Two-mode Rabi model: can a converged truncation be trusted?

A doublet (σz = ±1, σ₊ = σ₋† = |↑⟩⟨↓|) couples to untruncated oscillators a and b. In units of a's quantum,
H = a†a + b†b + 6σz + 1.1(ab + a†b†)(σ₊ + σ₋).
Among the states that H connects to |0,0,↓⟩ (no quanta in a, none in b), the lowest level seems to settle when a few are kept. Is that plateau the sector's ground energy?

Bounds are rounded outwards (lower ones down, upper ones up).

abσ₊ annihilates |0,0,↓⟩, and a†b†σ₊ and a†b†σ₋ alternately generate |0,0,↓⟩, |1,1,↑⟩, |2,2,↓⟩, |3,3,↑⟩, |4,4,↓⟩, …. In this chain d(n) = ⟨n|H|n⟩ and β(n) = ⟨n−1|H|n⟩², counting sites from 0.
|2j,2j,↓⟩: d(2j) = 2j + 2j − 6 = 4j − 6, β(2j) = 1.21(2j)².
|2j+1,2j+1,↑⟩: d(2j+1) = (2j+1) + (2j+1) + 6 = 4j + 8, β(2j+1) = 1.21(2j+1)².
Thus d = −6, 8, −2, 12, 2, 16, 6, 20, … and β = 0, 1.21, 4.84, 10.89, 19.36, 30.25, 43.56, 59.29, ….

Cut after sites 1, 2, 3, 4, 6 and 8, the chain gives the upper bounds −6.0859014, −6.0937155, −6.0952026, −6.0954800, −6.0955675 and −6.0955748.

Further along, a flat wave of alternating sign has about this energy:
n | (d(n) + d(n+1))/2 | β(n+1) | β(n+2) | mean d minus both √β
2 | 5 | 10.89 | 19.36 | −2.70
4 | 9 | 30.25 | 43.56 | −3.10
10 | 21 | 146.41 | 174.24 | −4.30
20 | 41 | 533.61 | 585.64 | −6.30
40 | 81 | 2034.01 | 2134.44 | −10.3
100 | 201 | 12343.21 | 12588.84 | −22.3
200 | 401 | 48885.21 | 49372.84 | −42.3

Far out, d grows as 4j and √β as 2.2j. Put the amplitudes 1, −1, … on the 20 sites from n = 2j, which have 19 links between them. The energy is (Σd − 2Σ√β)/20:
j | Σd | Σ√β ≥ | energy ≤
5 | 780 | 418 | −2.8
25 | 2380 | 1254 | −6.4
50 | 4380 | 2299 | −10.9
100 | 8380 | 4389 | −19.9
500 | 40380 | 21109 | −91.9
Its leading term is (4 − 38·2.2/20)j ≈ −0.180j, which tends to −∞. So H has no lower bound in this sector, and −6.0955748 is not a ground-state energy.

Longer cuts give −6.0955758 after site 30, −8.56 after site 50 and −17 after site 100.